Two-mode Dicke model of 50 + 20 qubits with a diamagnetic term

Qubits with Pauli matrices X, Y, Z form groups of N = 50 and 20, and Σₛ sums over group s. They couple to two untruncated modes through q = a + a†, q′ = b + b† and yₛ = ΣₛXᵢ/√Nₛ. In units of a's quantum,
H = a†a + 2.25b†b + 0.75Σ₁Zᵢ + Σ₂Zᵢ + 0.1q² + 0.2qy₁ + 0.6qy₂ − 0.5q′y₁ + 0.6q′y₂.
Enclose the ground energy E over all spin sectors, and ⟨q²⟩.

Bounds and percentage ranges are rounded outwards (lower ends down, upper ends up), and product states' energies are rounded up. Gaps and percentage errors come from the printed numbers.

With |A|² = A†A, a†a = |a − a†|²/4 + q²/4 − 1/2, so the commuting coordinates x = (q, q′, y₁, y₂) have the potential xᵀKx/4, with K = [1.4, 0, 0.4, 1.2; 0, 2.25, −1, 1.2; 0.4, −1, 0, 0; 1.2, 1.2, 0, 0]. The qubits' splittings are Δ = 1.5, 2. If each group were an oscillator (Holstein–Primakoff), the squared frequencies would be the eigenvalues of diag(1, 2.25, 1.5, 2)(K + diag(0, 0, 1.5, 2)), so z⁴ − 12.7125z³ + 43.503125z² − 37.347375z + 5.8617 = 0 and z ≈ 0.202, 0.980, 3.88, 7.65. The unrounded roots estimate E as (Σ√z − 6.75)/2 − 57.5 ≈ −57.7877. A product state with ⟨X⟩ = 0, 0, and each mode in its best Gaussian state, gives E ≤ −57.4083. Ritz's method on 19968 permutation-symmetric states about it gives E ≤ −57.7719, a gain of C ≈ 0.364.

From below, subtract |A|²/4 for one operator A on each mode and each qubit, as if the ground state were a Gaussian in x.
For a: A = (a − a†) + 0.97q − 0.07q′ + 0.12y₁ + 0.46y₂. Its commutator leaves (0.97 − 1)/2 = −0.015.
For b: A = 1.5(b − b†) − 0.11q + 1.37q′ − 0.44y₁ + 0.49y₂. Its commutator leaves (2.055 − 2.25)/2 = −0.0975.
For a qubit of group 1: A = −icY + 1.23(X − y₁/√50) + (0.15q − 0.36q′ + 1.13y₁ + 0.06y₂)/√50. Its own X has the weight 1.23 + (1.13 − 1.23)/50 = 1.228, so c = 1.5/1.228 ≈ 1.221498 makes the commutator supply 0.75Z. In the sum over the group, Σ(X − y/√N)² = N − y² and its cross terms cancel, so the group costs 50(c² + 1.23²)/4 ≤ 37.562.
For a qubit of group 2: A = −icY + 1.44(X − y₂/√20) + (0.63q + 0.45q′ + 0.07y₁ + 1.26y₂)/√20. Its own X has the weight 1.44 + (1.26 − 1.44)/20 = 1.431, so c = 2/1.431 ≈ 1.39762, and the cost is 20(c² + 1.44²)/4 ≤ 20.1348.
Let W's rows be the linear forms in x that end each A. What is left of K is
K + diag(0, 0, 1.23², 1.44²) − WᵀW = [0.0276, −0.0109, 0.0216, 0.0049; −0.0109, 0.0361, −0.0135, 0.0155; 0.0216, −0.0135, 0.0231, 0.0044; 0.0049, 0.0155, 0.0044, 0.0307].
That is positive semidefinite, with the nonzero pivots 0.028, 0.032, 0.0054, 0.018, so E ≥ −0.015 − 0.0975 − 37.562 − 20.1348 = −57.8093.

With more digits, and with parts of W left out:
restriction | lower bound | gap/C | time
no x in the modes' A (adiabatic) | −59.126 | 3.7 | 20 ms
W diagonal | −59.610 | 5.0 | 20 ms
no q or q′ in the qubits' A | −58.137 | 1.0 | 20 ms
no y in the modes' A | −58.092 | 0.88 | 20 ms
no restriction | −57.7780 | 0.017 | 20 ms
The oscillator estimate is too low by 2.6% to 4.4% of C.

Re-optimized squares give H + 0.05q² ≥ −57.7122 and H − 0.05q² ≥ −57.8621. Subtracting E ≤ −57.7719 and dividing shows 1.194 ≤ ⟨q²⟩ ≤ 1.804 in the ground state, where a's vacuum has 1.

With one thing changed, and C taken afresh in each row:
change | product state's ⟨X⟩ | its energy | oscillator estimate | E | gap/C
mode–qubit couplings × 0.25 | 0, 0 | −57.4083920 | −57.4248473 | [−57.4248424, −57.4248394] | 1.8e-4
× 0.5 | 0, 0 | −57.408392 | −57.477349 | [−57.477242, −57.477190] | 7.6e-4
× 0.75 | 0, 0 | −57.40839 | −57.57902 | [−57.57816, −57.57769] | 0.0028
× 1.5 | 0.5, −0.876 | −63.331 | unstable | [−63.863, −63.559] | 1.3
× 2 | 0.843, −0.966 | −86.054 | unstable | [−86.430, −86.148] | 3.0
each N × 4 | 0, 0 | −229.9083 | −230.2877 | [−230.2851, −230.2829] | 0.0059
each N × 20 | 0, 0 | −1149.90839 | −1150.28770 | [−1150.28717, −1150.28665] | 0.0014